Ground-state bootstrap of four planar rotors with antiferromagnetic coupling

The angles φⱼ have period 2π, and nⱼ = −i ∂/∂φⱼ has no cut-off. H = n₁² + 0.5n₂² + n₃² + n₄² + V, with
  V = cos φ₄ + 0.5 cos(φ₁ − φ₃) + 0.5 cos(φ₂ − φ₄) + 0.5 cos(φ₃ − φ₄).
Bound the ground energy E₀ on both sides.

Bounds are rounded outwards (lower ones down, upper ones up). Gaps and growth factors come from the printed numbers.

The ground state is invariant under (φ₁, φ₂, φ₃, φ₄) → (−φ₁, −φ₂, −φ₃, −φ₄). For an angle θ, write i[H, θ] = 2κm with [θ, m] = i, and V′ = i[m, V]. The stationarity of m sin tθ is the recursion 2κt⟨m cos tθ m⟩ = ⟨V′ sin tθ⟩ − ½κt³⟨cos tθ⟩. For instance, at t = 1:
  θ = φ₁ − φ₃: κ = 2, m = 0.5n₁ − 0.5n₃, V′ = −0.5 sin(φ₁ − φ₃) + 0.25 sin(φ₃ − φ₄)
    ⟨m cos θ m⟩ = (−2 − ⟨cos(φ₁ − φ₄)⟩ − 8⟨cos(φ₁ − φ₃)⟩ + 2⟨cos(2φ₁ − 2φ₃)⟩ + ⟨cos(φ₁ − 2φ₃ + φ₄)⟩)/32
  θ = φ₂ − φ₄: κ = 1.5, m = (n₂ − 2n₄)/3, V′ = (4 sin φ₄ − 3 sin(φ₂ − φ₄) − 2 sin(φ₃ − φ₄))/6
    ⟨m cos θ m⟩ = (−3 − 4⟨cos φ₂⟩ − 9⟨cos(φ₂ − φ₄)⟩ − 2⟨cos(φ₂ − φ₃)⟩ + 4⟨cos(φ₂ − 2φ₄)⟩ + 3⟨cos(2φ₂ − 2φ₄)⟩ + 2⟨cos(φ₂ + φ₃ − 2φ₄)⟩)/36
  θ = φ₃ − φ₄: κ = 2, m = 0.5n₃ − 0.5n₄, V′ = 0.5 sin φ₄ + 0.25 sin(φ₁ − φ₃) − 0.25 sin(φ₂ − φ₄) − 0.5 sin(φ₃ − φ₄)
    ⟨m cos θ m⟩ = (−2 − 2⟨cos φ₃⟩ − ⟨cos(φ₁ − φ₄)⟩ − ⟨cos(φ₂ − φ₃)⟩ − 8⟨cos(φ₃ − φ₄)⟩ + 2⟨cos(φ₃ − 2φ₄)⟩ + ⟨cos(φ₁ − 2φ₃ + φ₄)⟩ + ⟨cos(φ₂ + φ₃ − 2φ₄)⟩ + 2⟨cos(2φ₃ − 2φ₄)⟩)/32

For a real periodic F, H is the local energy ε = (H exp F)/exp F plus a positive form in the operators ∂ⱼ − ∂ⱼF. Take
  F = −0.45 cos φ₄ − 0.22 cos(φ₁ − φ₃) − 0.2 cos(φ₂ − φ₄) − 0.14 cos(φ₃ − φ₄)
  ∂₁F = 0.22 sin(φ₁ − φ₃)
  ∂₂F = 0.2 sin(φ₂ − φ₄)
  ∂₃F = −0.22 sin(φ₁ − φ₃) + 0.14 sin(φ₃ − φ₄)
  ∂₄F = 0.45 sin φ₄ − 0.2 sin(φ₂ − φ₄) − 0.14 sin(φ₃ − φ₄)
  ε = −0.19925 − 0.09 cos φ₂ − 0.063 cos φ₃ + 0.55 cos φ₄ − 0.0308 cos(φ₁ − φ₄) + 0.06 cos(φ₁ − φ₃) + 0.2 cos(φ₂ − φ₄) − 0.028 cos(φ₂ − φ₃) + 0.22 cos(φ₃ − φ₄) + 0.10125 cos 2φ₄ + 0.09 cos(φ₂ − 2φ₄) + 0.063 cos(φ₃ − 2φ₄) + 0.0484 cos(2φ₁ − 2φ₃) + 0.0308 cos(φ₁ − 2φ₃ + φ₄) + 0.03 cos(2φ₂ − 2φ₄) + 0.028 cos(φ₂ + φ₃ − 2φ₄) + 0.0196 cos(2φ₃ − 2φ₄)
A sum of squares proves ε ≥ −1.17, so E₀ ≥ −1.17.

At level L, an operator O combines products of up to L of V's exponentials, and of up to L − 1 with one nⱼ. Every state has ⟨O†O⟩ ≥ 0, and the ground state is stationary and has ⟨O†[H, O]⟩ ≥ 0 too. The least and greatest ⟨H⟩ that they allow bound E₀, by exactly checked semidefinite duals. The gap is from the lower bound to the best trial energy, relative to the energy gained from V, −E₀ ≈ 0.636.

L | operators | lower, from ⟨O†O⟩ alone | lower | upper | gap | seconds
1 | 13 | −0.931 | −0.796 | none | 0.25 | 0.1
2 | 77 | −0.667 | −0.6444 | 3.138 | 0.013 | 31

Trial states give E₀ ≤ −0.536 (a product state) and E₀ ≤ −0.6361 (all |nⱼ| ≤ 6). With constraints left out at level 2:

restriction | lower | distance from the best trial energy grows by
no product of two exponentials | −0.678 | ×5.0
no new operator uses φ₃ − φ₄ | −0.681 | ×5.4
no new operator uses φ₄ | −0.702 | ×7.9

The constraints bound other means too. The last two columns are uncertified.

mean of | certified at level 2, with ⟨H⟩ ≤ the trial energy | an optimum of ⟨O†O⟩ ≥ 0 at level 1 | product state
cos(φ₁ − φ₃) | [−0.300, −0.228] | −0.40 | −0.070
cos(φ₂ − φ₄) | [−0.50, −0.37] | −0.53 | −0.35
cos(φ₃ − φ₄) | [−0.38, −0.26] | −0.47 | −0.26
cos φ₄ | [−0.689, −0.625] | −0.69 | −0.69

The harmonic approximation min V + ½Σω, with min V ≈ −2.5 and ω ≈ 0.468, 0.662, 1.510, 2.136, gives −0.112, which is provably too high.